The Hartree–Fock weight in sextet MnH⁺, from energy moments

MnH⁺ has a bond of 1.61 Å, with z pointing from Mn to H. Ĥ is the Coulomb Hamiltonian of 7 electrons (18 more are frozen) in 7 orbitals: 6σ² 1δ² 3π² 7σ¹ of Hartree–Fock (ROHF) in def2-TZVP, and the virtual combination closest to the MINAO space. Its rounded integrals define a finite-basis problem, not the continuum one. Energies are in mEh, with totals counted from E(ROHF) = −1150.145 Eh. The spin-averaged Fock levels are 6σ −646 (68% on H), 1δ −431 (100% on Mn), 3π −427 (100% on Mn), 7σ −414 (98% on Mn) and 8σ −143 (71% on Mn). Percentages are uncertified weights of orbitals on atoms and, below, of vectors in excitations i → a of the ROHF determinant (only the largest are listed).

ψ is the lowest of 18 ⁶A₁ states (in C₂v), with energy E₀. Bound w = |⟨Φ|ψ⟩|², for the ROHF determinant Φ, from its Lanczos coefficients a_k (diagonal) and b_k, which encode its energy moments, and a sharp floor under the second level. Bounds are rounded outwards. Widths are taken from the printed bounds; other table entries, intermediate steps and diagnostics use unrounded values.

As exceptions, (V/D)², the share of the variance and the share of the slack come from the printed numbers.

The second ⁶A₁ level (72% 6σ → 8σ), rounded down, is β = 146. A verified Cholesky factorization of Ĥ − β plus a rank-one term proves that only ψ lies below it (this step needs the whole matrix, and is not timed below). So w is Φ's whole weight below 146. These are the heaviest excitations in ψ, each with the norm V and mean energy D of its part of ĤΦ, and the first-order weight (V/D)² (all uncertified):
excitation | coupling V | energy D | (V/D)² | weight in ψ
6σ → 8σ | 25 | 225 | 0.012 | 0.023
6σ² → 8σ² | 79 | 655 | 0.015 | 0.017
7σ → 8σ | 0 | – | 0 | 0.0019
6σ 7σ → 8σ² | 4 | 660 | 3.7×10⁻⁵ | 0.00051
6σ → 7σ | 0 | – | 0 | 0.00040

Their V² make up 98% of the variance, b₁² = 83.72². With a₁ = 0, Cantelli's inequality gives w ≥ 146²/(146² + 83.72²) ≈ 0.752. Next, a₂ = 616.01, so the Ritz values are 308.005 ∓ √(308.005² + 83.72²) = −11.18 and 627.19. As E₀ is below the first, averaging (Ĥ − 627.19)² in Φ gives w ≤ (83.72² + 627.19²)/638.37² ≈ 0.983 (Gauss). For the other side, the pivots of the Lanczos matrix minus β start from d₁ = −146, with d₂ = 616.01 − 146 + 83.72²/146 = 518.0. Closing the chain with a* = β + b₂²/d₂ = 146 + 219.36²/518.0 = 238.9 makes β an eigenvalue, with the levels −15.8, 146 and 724.7 (Gauss–Radau) and the lowest eigenvector (1, −0.1890, 0.1628). No spectrum with these moments has less weight below β (Chebyshev–Markov–Stieltjes), so w ≥ 1/(1 + 0.1890² + 0.1628²) ≈ 0.941.

Repeating this for 6 steps (0.5 ms to find a_k and b_k), the lowest levels also enclose E₀ (Lehmann, Ritz). The last column uses the uncertified w = 0.95706:
k | a_k | b_k | d_k | a* | E₀ ≥ | E₀ ≤ | w ≥ | w ≤ | width/(1 − w)
1 | 0 | 84 | −146 | 98 | −48.1 | 0 | 0.752 | 1 | 5.8
2 | 616 | 219 | 518 | 239 | −15.9 | −11.1 | 0.941 | 0.983 | 0.98
3 | 407 | 199 | 168 | 380 | −14.57 | −13.60 | 0.954 | 0.968 | 0.33
4 | 488 | 131 | 108 | 306 | −14.42 | −14.29 | 0.9566 | 0.9589 | 0.054
5 | 440 | 157 | 135 | 329 | −14.391 | −14.374 | 0.95704 | 0.95744 | 0.0093
6 | 384 | 157 | 55 | 592 | −14.3894 | −14.3875 | 0.957060 | 0.957115 | 0.0013

At k = 3, 22% of the slack is in the lower bound, whose spectrum puts 0.030 at 146. The true second level has 0.021, and the heaviest excited levels have 0.021 at 146 (72% 6σ → 8σ), 0.0079 at 225 (52% 6σ → 8σ) and 0.0046 at 813 (46% 6σ² → 7σ 8σ), uncertified. Lowering β to 66 or 18 would leave w ≥ 0.922 or 0.766. Knowing E₀ = −14.39 would give Eckart's w ≥ 146/160.39 ≈ 0.910, and Gordon's w ≤ 1/(1 + (14.39/83.72)²) ≈ 0.972, and then [0.9536, 0.9596] at k = 2, [0.95650, 0.95737] at k = 3 and [0.95701, 0.95712] at k = 4.

Varying Mn–H, with new orbitals each time:
Mn–H | b₁ | a₂ | b₂ | β | w ≥ (Cantelli) | w at k = 2 | w later | heaviest excitation
1.40 Å | 86 | 706 | 272 | 164 | 0.784 | [0.945, 0.986] | [0.9593, 0.9610] at k = 4 | 2.3% 6σ → 8σ
1.61 Å | 84 | 616 | 219 | 146 | 0.752 | [0.941, 0.983] | [0.9566, 0.9589] at k = 4 | 2.3% 6σ → 8σ
1.80 Å | 86 | 530 | 179 | 121 | 0.663 | [0.923, 0.976] | [0.9458, 0.9495] at k = 4 | 2.6% 6σ → 8σ
1.90 Å | 88 | 485 | 160 | 106 | 0.590 | [0.907, 0.970] | [0.9364, 0.9414] at k = 4 | 3.1% 6σ² → 8σ²

So w falls at each step from 1.40 Å to 1.90 Å.